N-representability conditions along a potential curve: starting from 3 electrons in 5 orbitals of MgF at 1.95 Å

We compare three geometries.
A. MgF, with its nuclei 1.95 Å apart along z.
B. MgF, with its nuclei 2.65 Å apart along z.
C. MgF, with its nuclei 3.75 Å apart along z.

We keep 3 electrons in 5 localized ROHF/cc-pVTZ orbitals of the doublet, and freeze the other 18. Filled in the mean field: 1 = pz(F). Half filled: 2 = s(Mg). Empty: 3 = px(Mg), 4 = py(Mg), 5 = sp(Mg). At C, 5 = pz(Mg).

H = Σ h_pq E_pq + ½ Σ (pq|rs)(E_pq E_rs − δ_qr E_ps), where E_pq = a_p†a_q + b_p†b_q, and a and b annihilate up and down electrons. Our bounds are for this finite model, defined by these rounded integrals, with h_pq = h_qp, (pq|rs) = (qp|rs) = (rs|pq) and all others zero. All energies are in millihartree. H leaves out the nuclear repulsion and the frozen electrons' energy, which change with the geometry, so only the gaps can be compared between geometries. Each integral is given at A/B/C.
h11 = −1534/−1348/−1209, h22 = −685/−684/−673, h33 = −598/−560/−516, h44 = −598/−560/−516, h55 = −649/−648/−577, h12 = −53/−63/−72, h15 = −64/−98/−92, h25 = −99/−99/−75
(11|11) = 807/759/756, (11|22) = 197/179/150, (11|33) = 227/186/140, (11|44) = 227/186/140, (11|55) = 340/300/205, (22|22) = 317/318/313, (22|33) = 253/258/262, (22|44) = 253/258/262, (22|55) = 228/240/252, (33|33) = 255/255/255, (33|44) = 226/226/226, (33|55) = 229/227/225, (44|44) = 255/255/255, (44|55) = 229/227/225, (55|55) = 268/270/260
(12|12) = 9/14/18, (13|13) = 4/3/2, (14|14) = 4/3/2, (15|15) = 30/46/29, (23|23) = 48/50/53, (24|24) = 48/50/53, (25|25) = 28/35/45, (34|34) = 14/14/14, (35|35) = 21/19/16, (45|45) = 21/19/16
(11|12) = 65/79/94, (11|15) = 79/116/107, (11|25) = 57/61/48, (22|12) = −11/−16/−22, (22|15) = −13/−15/−13, (22|25) = −24/−23/−18, (33|12) = −6/−12/−19, (33|15) = −12/−17/−16, (33|25) = 8/7/4, (44|12) = −6/−12/−19, (44|15) = −12/−17/−16, (44|25) = 8/7/4, (55|12) = 8/2/−10, (55|15) = 2/−5/−15, (55|25) = 23/24/18
(12|15) = 14/23/21, (12|25) = 5/6/4, (13|23) = −8/−8/−8, (13|35) = −6/−6/−4, (14|24) = −8/−8/−8, (14|45) = −6/−6/−4, (15|25) = 2/1/−4, (23|35) = 15/12/8, (24|45) = 15/12/8

We want one set of conditions that bounds the energy E of the lowest doublet well at all three geometries. Which are needed where? The variational 2-RDM (two-electron reduced density matrix) lower bound, or bootstrap, is a semidefinite program. Its unknowns are the one- and two-body moments (expectation values), and it minimizes ⟨H⟩ under conditions that the true state meets. The moments that it finds, the minimizer, need not be those of any state. They can be taken real, and averaged over spin rotations and the changes of orbitals' signs that leave H unchanged. For an open shell, averaging over rotations makes the program smaller but the bound weaker. We start with the sum rules ⟨N⟩ = 3, ⟨E_pq N⟩ = 3⟨E_pq⟩ and ⟨S²⟩ = ¾, and with ⟨O†O⟩ ≥ 0 for every O that removes two electrons (the P condition), adds two (Q) or moves one (G). At each step we try further conditions, going on to larger ones, up to a limit, if none gains much. We shortlist them by their results, and from that list keep the cheapest that lowers the largest gap at least half as much as the best.

For orbital 1, say, α1 = a1†a1, β1 = b1†b1, α1′ = 1 − α1, n1 = E11, m1 = 2 − n1, q1 = n1 − 1, S1 is its spin, and z1, s1 and d1 project on zero, single and double occupation. Numbers are computed in floating point unless they are called proved. Proved bounds are rounded outwards. Unproved energies and gains can be off by 1 in their last digit, as we round them so that they add up. Working uses the printed numbers, an expectation value given without working uses the unrounded moments, and a 0 may be a small number rounded.

The upper bounds come from trial states. Their main configurations are given as the number of electrons in each orbital, with their weights rounded down.
At A, the lowest doublet eigenvector is at −2562.366, with 21000 99.7%, 01002 0.06%, 11001 0.03%, 10200 0.02%, 10020 0.02%, 12000 0.02%.
At B, the lowest doublet eigenvector is at −2281.005, with 21000 98.9%, 01002 0.29%, 12000 0.26%, 11001 0.24%, 02001 0.11%, 10200 0.07%.
At C, the lowest doublet eigenvector is at −2057.443, with 21000 91.5%, 12000 5.7%, 11001 1.1%, 10200 0.40%, 10020 0.40%, 02001 0.29%.

Step 1. P, Q and G leave gaps of 0.101, 0.287 and 1.664.

We look at A. We show a few of the moments, rounded, in units of 10⁻⁵. We mostly pick ones that differ a lot from the trial state's, or that a test below depends on.
moment | meaning | trial state | minimizer
s2 | s(Mg) singly occupied | 99895 | 99902
m1q2 | holes in pz(F) times excess electrons in s(Mg) | −1 | −108
n3n5 | electrons in px(Mg) times electrons in sp(Mg) | 1 | 44
n4n5 | electrons in py(Mg) times electrons in sp(Mg) | 1 | 44
q2n5 | excess electrons in s(Mg) times electrons in sp(Mg) | 15 | −80
E51² | a pair from pz(F) to sp(Mg) | −5014 | −5246
E21E51 | electrons from pz(F) to s(Mg) and from pz(F) to sp(Mg) | −1343 | −1647
Against the trial state, the minimizer changes the terms of H that move no electrons by +0.119. Among the others, it saves most on moving two electrons from pz(F) to s(Mg) and sp(Mg) (−0.085), then a pair from pz(F) to sp(Mg) (−0.069), then an electron from pz(F) to sp(Mg) (−0.034).

To find the numbered tests, we scan thousands of simple inequalities at the minimizer, and pick a few that it breaks, favouring short ones with a large estimated gain.

(1) An odd number of electrons in px(Mg), py(Mg) and sp(Mg) leaves a net spin. With Y = 2 q2 + n3 + n4 + n5 − 1 and T = S3 + S4 − S5, Y + 2Tz is odd, so its square is at least 1, and averaging over rotations gives 3Y² + 4T² ≥ 3.
⟨Y²⟩ = ⟨5 − 4 q2 − n3 − n4 − n5 − 4 s2 + 2 d3 + 2 d4 + 2 d5 + 4 q2n3 + 4 q2n4 + 4 q2n5 + 2 n3n4 + 2 n3n5 + 2 n4n5⟩ = 500000 − 4(−35) − 68 − 68 − 199 − 4(99902) + 2(34) + 2(34) + 2(85) + 4(−62) + 4(−62) + 4(−80) + 2(0) + 2(44) + 2(44) = 99863
⟨T²⟩ = ⟨¾ s3 + ¾ s4 + ¾ s5 + 2 S3·S4 − 2 S3·S5 − 2 S4·S5⟩ = ¾(1) + ¾(1) + ¾(28) + 2(0) − 2(−1) − 2(−1) = 26.5
⟨3Y² + 4T² − 3⟩ = 3(99863) + 4(26.5) − 300000 = −305, which is impossible. The trial state gives 223. Mixing in 305/528 ≈ 58% of the trial state would repair it, so alone it can close at most that much of the gap.

We look at B. The unit is now 10⁻⁴.
moment | meaning | trial state | minimizer
s2 | s(Mg) singly occupied | 9947 | 9950
m1q2 | holes in pz(F) times excess electrons in s(Mg) | 33 | −6
q2n5 | excess electrons in s(Mg) times electrons in sp(Mg) | 10 | −27
E51 | an electron from pz(F) to sp(Mg) | −461 | −473
E21E51 | electrons from pz(F) to s(Mg) and from pz(F) to sp(Mg) | −334 | −374
Against the trial state, the minimizer changes the terms of H that move no electrons by +0.634. Among the others, it saves most on moving an electron from pz(F) to sp(Mg) (−0.258), then two electrons from pz(F) to s(Mg) and sp(Mg) (−0.185), then a pair from pz(F) to sp(Mg) (−0.179).

(2) An odd number of electrons in px(Mg), py(Mg) and sp(Mg) leaves a net spin. With Y = 2 q2 + n3 + n4 + n5 − 1 and T = S3 + S4 + S5, Y + 2Tz is odd, so 3Y² + 4T² ≥ 3.
⟨Y²⟩ = ⟨5 − 4 q2 − n3 − n4 − n5 − 4 s2 + 2 d3 + 2 d4 + 2 d5 + 4 q2n3 + 4 q2n4 + 4 q2n5 + 2 n3n4 + 2 n3n5 + 2 n4n5⟩ = 50000 − 4(24) − 19 − 19 − 105 − 4(9950) + 2(9) + 2(9) + 2(43) + 4(−15) + 4(−15) + 4(−27) + 2(0) + 2(15) + 2(15) = 9915
⟨T²⟩ = ⟨¾ s3 + ¾ s4 + ¾ s5 + 2 S3·S4 + 2 S3·S5 + 2 S4·S5⟩ = ¾(0) + ¾(0) + ¾(19) + 2(0) + 2(0) + 2(0) = 14.25
⟨3Y² + 4T² − 3⟩ = 3(9915) + 4(14.25) − 30000 = −198, which is impossible. The trial state gives 135. So alone it can close at most 198/333 ≈ 59% of the gap.

We look at C.
moment | meaning | trial state | minimizer
d5 | pz(Mg) doubly occupied | 42 | 120
m1 | holes in pz(F) | 906 | 1559
q2 | excess electrons in s(Mg) | 503 | 935
m1n5 | holes in pz(F) times electrons in pz(Mg) | 319 | 566
E51 | an electron from pz(F) to pz(Mg) | −773 | −831
Against the trial state, the minimizer changes the terms of H that move no electrons by +9.79. Among the others, it saves most on moving an electron from pz(F) to pz(Mg) (−3.06), then an electron from s(Mg) to pz(Mg) (−2.22), then a pair from s(Mg) to pz(Mg) (−1.54).

(3) X = m1 − n5, or 2 less the electrons in pz(F) and pz(Mg), takes integer values, so X² ≥ X.
⟨X⟩ = ⟨m1 − n5⟩ = 1559 − 330 = 1229
⟨X²⟩ = ⟨m1 + n5 + 2 z1 + 2 d5 − 2 m1n5⟩ = 1559 + 330 + 2(98) + 2(120) − 2(566) = 1193
⟨½X(X − 1)⟩ = ½(1193) − ½(1229) = −18, which is impossible. The trial state gives 17.5.

(4) The spin of pz(Mg) can't pair fully with pz(F) and s(Mg) at once. They have spin j ≤ 1, and its product with a spin ½ is at least −(j + 1)/2. So S5·(S1 + S2) ≥ −s5.
⟨s5 + S1·S5 + S2·S5⟩ = 91 + (−54) + (−140) = −103, which is impossible. The trial state gives 44.

Erdahl's T1 condition is ⟨O†O + OO†⟩ ≥ 0 for any sum O of products of three annihilators. The three-body terms cancel. T2 is like T1, but for products of a creator followed by two annihilators. Braces limit O to some orbitals. Three sets in braces give the orbitals for each of O's three factors. Doublet or quartet limits O to that spin. We can ask that a few orbitals have a positive reduced density matrix, with only the electron numbers and spins that the other orbitals can complete. Its higher moments are new unknowns, shared with any other condition on those orbitals.
A condition's cost is its number of Lagrange multipliers: one for an equation or inequality, and r(r + 1)/2 for each spin block with r rows, which makes 1000 for P, Q and G. Its gain is the rise in the bound when we add it and solve again.
To search for good orbitals for a type of condition, we estimate the gains of many choices at one geometry, solve with up to three of the most promising, and list the best at that geometry. Other candidates may just take the orbitals of a numbered test. In all we solve with 21 conditions, and list 11.
condition | cost | gain at A | gain at B | gain at C | largest gap
(1) alone | 1 | 0.009 | 0.047 | 1.011 | 0.653
(2) alone | 1 | 0.009 | 0.046 | 0.942 | 0.722
(3) for every choice of orbitals | 10 | 0.000 | 0.000 | 0.023 | 1.641
density matrix of {1,5} | 14 | 0.002 | 0.024 | 0.500 | 1.164
(2) for every choice of orbitals | 20 | 0.009 | 0.046 | 0.942 | 0.722
T1 on {1,2,5} | 37 | 0.007 | 0.124 | 1.057 | 0.607
T2 on {2,5}†{5}{1,2} | 46 | 0.010 | 0.054 | 0.540 | 1.124
(1) for every choice of orbitals | 60 | 0.009 | 0.047 | 1.011 | 0.653
density matrix of {1,2,5} | 70 | 0.100 | 0.286 | 1.664 | 0.001
T1 on {1,2,4,5} | 220 | 0.016 | 0.159 | 1.299 | 0.365
doublet T2 on {1,2,5}†{1,2}{1,5} | 231 | 0.059 | 0.187 | 0.575 | 1.089
We keep (1) alone, and the gaps become 0.092, 0.240 and 0.653.

Step 2. The largest gap is at C. The unit is now 10⁻⁵.
moment | meaning | trial state | minimizer
d3 | px(Mg) doubly occupied | 423 | 495
m1 | holes in pz(F) | 9062 | 11284
q2 | excess electrons in s(Mg) | 5033 | 6481
m1n5 | holes in pz(F) times electrons in pz(Mg) | 3188 | 4300
E51 | an electron from pz(F) to pz(Mg) | −7732 | −8116

(5) This tests the amplitude for moving an electron from pz(F) to pz(Mg) with the T1 operators u = a1b1a5, v = a1b2a5 and w = a1a5b5, writing (u,v) for ⟨u†v + vu†⟩.
(u,u) = ⟨α1β1α5 + α1′β1′α5′⟩ = ⟨½ n5 + z1 − ½ m1n5⟩ = ½(2819) + 842 − ½(4300) = 101.5
(v,v) = ⟨α1β2α5 + α1′β2′α5′⟩ = ⟨¼ m1 + ¼ n5 − ¼ m1q2 − ¼ m1n5 + ¼ q2n5 − ⅓ S1·S2 + ⅓ S1·S5 − ⅓ S2·S5⟩ = ¼(11284) + ¼(2819) − ¼(6433) − ¼(4300) + ¼(61) − ⅓(45) + ⅓(−329) − ⅓(−849) ≈ 1016
(w,w) = ⟨α1α5β5 + α1′α5′β5′⟩ = ⟨½ m1 + d5 − ½ m1n5⟩ = ½(11284) + 640 − ½(4300) = 4132
(u,v) = ⟨−b2†b1α1′ + b2†b1α5⟩ = ⟨−½ E21m1 + ⅓ E21n5 + ⅙ E51E25⟩ = −½(295) + ⅓(108) + ⅙(779) ≈ 18.3
(u,w) = ⟨b5†b1α1′ − b5†b1α5⟩ = ⟨−½ E51n5 + ½ E51m1⟩ = −½(580) + ½(2572) = 996
(v,w) = ⟨b5†b2α1′ − b5†b2α5⟩ = ⟨−½ E52n5 + ⅓ E52m1 − ⅙ E51E12⟩ = −½(−576) + ⅓(3980) − ⅙(3010) = 1113
For O = 4u + v − w, (O,O) = 16(101.5) + 1016 + 4132 + 8(18.3) − 8(996) − 2(1113) ≈ −3276, which is impossible. The trial state gives 437.

(6) The spin of s(Mg) can couple to px(Mg) only while that holds one electron, and S2·S3 is −¾ in a singlet and ¼ in a triplet. So S2·S3 ≤ ¼ s3.
⟨¼ s3 − S2·S3⟩ = ¼(3) − 15 = −14.25, which is impossible. The trial state gives 0.

T2′ extends T2 by letting each of its two squares add its own single annihilators, on any of the same orbitals, to O.
We solve with 14 conditions, and list 8.
condition | cost | gain at A | gain at B | gain at C | largest gap
(6) alone | 1 | 0.000 | 0.000 | 0.006 | 0.647
(5) alone | 1 | 0.000 | 0.000 | 0.134 | 0.519
(5) with any coefficients | 6 | 0.000 | 0.002 | 0.148 | 0.505
doublet T2 on {4}†{4}{2,5} | 10 | 0.000 | 0.001 | 0.006 | 0.647
density matrix of {2,3} | 14 | 0.000 | 0.000 | 0.006 | 0.647
density matrix of {1,2,5} | 70 | 0.091 | 0.239 | 0.653 | 0.001
T2′ on {1,2,5}†{1}{2,5} | 192 | 0.003 | 0.061 | 0.087 | 0.566
T1 on {1,2,3,5} | 220 | 0.013 | 0.112 | 0.322 | 0.331
We keep the density matrix of {1,2,5}, and the gaps become 0.001, 0.001 and 0.000.

The non-parallelity error, the largest gap less the smallest, has gone from 1.563 to 0.001. For comparison, P, Q and G would leave 0.030, 0.027 and 0.048 with all of T1 at a cost of 875, or 0.000, 0.000 and 0.003 with all of T2′ at a cost of 10455.

For the member of the multiplet with Sz = S, which S₊ annihilates, instead of the average over rotations, P, Q and G alone would cost 2795 and leave an energy gap of 0.000 at A, 0.000 at B and 0.000 at C.

For the conditions that we kept, the Lagrange multipliers write H as a constant plus terms with nonnegative expectation values (a sum-of-squares certificate, too long to print). Rounding them and the trial states, checking in exact arithmetic and rounding the result outwards proves −2562.368 ≤ E(A) ≤ −2562.366, −2281.007 ≤ E(B) ≤ −2281.005 and −2057.444 ≤ E(C) ≤ −2057.443.
Evaluating the certificate in the trial state shows where the remaining gap at A is, rounded so as to add up: 0.001 in Q. The other conditions have under 0.001 each.